The quadrupole moment Θ_xx of H₂BLi from energy bounds alone

H₂BLi is planar (yz), with B–Li in that order along the twofold axis z. It has B–H = 1.22 Å, B–Li = 2.19 Å and ∠HBLi = 125°. Ĥ is the Coulomb Hamiltonian of 6 electrons (4 more are frozen) in 10 orbitals: 3a₁² 1b₂² 4a₁² of Hartree–Fock (RHF) in cc-pVDZ, and the span of their 7 most occupied MP2 natural virtuals. Its rounded integrals define a finite-basis problem, not the continuum one. Energies are in mEh, with totals counted from E(RHF) = −33.214 Eh. The Fock levels are 3a₁ −605 (48% on B), 1b₂ −412 (51% on H), 4a₁ −260 (67% on B), 1b₁ 206 (92% on B), 5a₁ 367 (66% on Li), 2b₂ 486, 3b₂ 574, 6a₁ 631 (50% on B), 2b₁ 705 and 7a₁ 757. Percentages are uncertified weights of orbitals on sets of like atoms and, below, of vectors in excitations i → a of the RHF determinant (only the largest are listed).

ψ is the lowest of 1338 ¹A₁ states (in C₂v), and A is the quadrupole moment Θ_xx, ½Σq(3x² − r²) over all charges q, about the centre of nuclear charge (in ea₀²). Operators are projected on these states. Enclose ⟨A⟩ in ψ from the concavity of the lowest energy of Ĥ + λA, using a sharp floor under the second level and these trial states, found anew at each λ in fixed orbitals: configuration interaction truncated by excitation rank. Bounds are rounded outwards. Widths are taken from the printed bounds; other table entries, intermediate steps and diagnostics use unrounded values.

As exceptions, the worked example's bounds on ⟨A⟩, its δ, each λ* and ratios quoted in the text come from the printed numbers. The Ritz bound U is rounded up, and Temple's L down.

Shell by shell, RHF gives −15.264 (nuclei and frozen electrons) + 2×2.348 (3a₁) + 2×3.251 (1b₂) + 2×0.862 (4a₁) ≈ −2.34. A's spectrum lies between A₋ = −19.1 and A₊ = 14.5. With ψ as a trial state, the lowest ¹A₁ level of Ĥ + λ(A + 2.3) obeys E₀(λ) ≤ E₀(0) + λ(⟨A⟩ + 2.3). So ⟨A⟩ is enclosed by a Ritz bound U ≥ E₀(0) and Temple's L = E − σ²/(β − E) ≤ E₀(±λ), where E and σ are a trial state's mean energy and spread. β is the second level (at λ = 0, 89% 4a₁² → 1b₁²) rounded down, and is proved by an untimed Cholesky factorization after lifting the lowest state. λ is in mEh per ea₀².

CISDT (334 functions) has U = −77.1. At λ = 20, L = −88.55 − 86.526²/(154 + 88.55) ≈ −119.5, so ⟨A⟩ ≥ −2.3 + (−119.5 + 77.1)/20 ≈ −4.5. At λ = −20, L = −82.94 − 78.526²/(327 + 82.94) ≈ −98.0, so ⟨A⟩ ≤ −2.3 + (−77.1 + 98.0)/20 ≈ −1.2.
λ | E | σ | β | L | ⟨A⟩
−100 | −284.3 | 68.5 | 36 | −299.0 | ≤ 0.0
−50 | −124.5 | 65.8 | 285 | −135.2 | ≤ −1.1
−20 | −82.9 | 78.5 | 327 | −98.0 | ≤ −1.2
−10 | −77.9 | 81.8 | 308 | −95.3 | ≤ −0.4
−5 | −77.0 | 83.1 | 288 | −96.0 | ≤ 1.5
0 | −77.2 | 84.2 | 265 | −98.0 | –
5 | −78.4 | 85.1 | 240 | −101.2 | ≥ −7.2
10 | −80.8 | 85.7 | 213 | −105.8 | ≥ −5.2
20 | −88.5 | 86.5 | 154 | −119.5 | ≥ −4.5
50 | −138.0 | 94.3 | −51 | −240.3 | ≥ −5.6
100 | −490.5 | 179 | −408 | −880.9 | ≥ −10.4

Summed over excited states, the uncertified curvature −E₀″(0) is χ = 2×0.905²/426 (87% 4a₁ → 5a₁) + 2×1.16²/715 (56% 1b₂ → 3b₂) + 2×1.91²/783 (68% 4a₁ → 7a₁) + 2×2.54²/909 (61% 3a₁ → 6a₁) + … ≈ 0.0423. If the uncertainty δ = U − L(0) = 20.9 and χ stayed constant, ±λ would give a width of 2δ/λ + χλ, which is least, 2.7, at λ* = √(41.8/0.0423) ≈ 31. Of the actual 3.3, rounding aside, about 64% comes from the errors of L, 27% from curvature and the rest from the error of U.

For each trial space, trying round λ in a range set by λ*, the excitation gap and A's spread, and with the width in units of 0.117, the distance from RHF's −2.343 to the uncertified true −2.460:
trial | dimension | ms each | δ | λ* | best λ tried | lower | upper | width
RHF | 1 | <0.1 | 410 | 140 | 20, −50 | A₋ | 10 | 250
CISD | 86 | 0.8 | 24 | 34 | ±20 | −5.0 | −0.8 | 36
CISDT | 334 | 8 | 21 | 31 | ±20 | −4.5 | −1.2 | 28
CISDTQ | 820 | 92 | 0.39 | 4.3 | ±5 | −2.65 | −2.27 | 3.2
CISDTQ5 | 1196 | 250 | 0.25 | 3.4 | ±5 | −2.63 | −2.31 | 2.7

From CISDT to CISDTQ5, δ shrinks 84-fold and the width 10-fold. Every interval contains the RHF value, −2.343, so the direction of the correlation shift is not decided. ⟨A⟩ is negative, as CISD is the first to prove. Of the uncertified shift, −0.117, changes of occupation (chiefly 3a₁ −0.031, 1b₂ −0.032, 4a₁ −0.072, 1b₁ +0.038 and 5a₁ +0.029) supply −0.068. The other −0.049 is off-diagonal, A_pq times the density matrix, with its largest terms from 3a₁–6a₁ (2×1.71×(−0.0116) ≈ −0.040), 3a₁–4a₁ (2×1.51×0.0124 ≈ 0.037) and 1b₂–2b₂ (2×0.854×(−0.0195) ≈ −0.033).

Varying B–Li, with new orbitals, CISDTQ5 gives:
B–Li | RHF value | β − U | δ | λ | lower | upper
1.90 Å | −1.42 | 335 | 0.26 | ±5 | −1.73 | −1.42
2.19 Å | −2.34 | 345 | 0.25 | ±5 | −2.63 | −2.31
2.60 Å | −3.79 | 333 | 0.27 | ±5 | −4.06 | −3.69
3.00 Å | −5.33 | 287 | 0.37 | ±5 | −5.56 | −5.10
3.50 Å | −7.31 | 230 | 0.62 | ±5 | −7.42 | −6.67

So ⟨A⟩ falls at each step from 1.90 Å to 3.50 Å.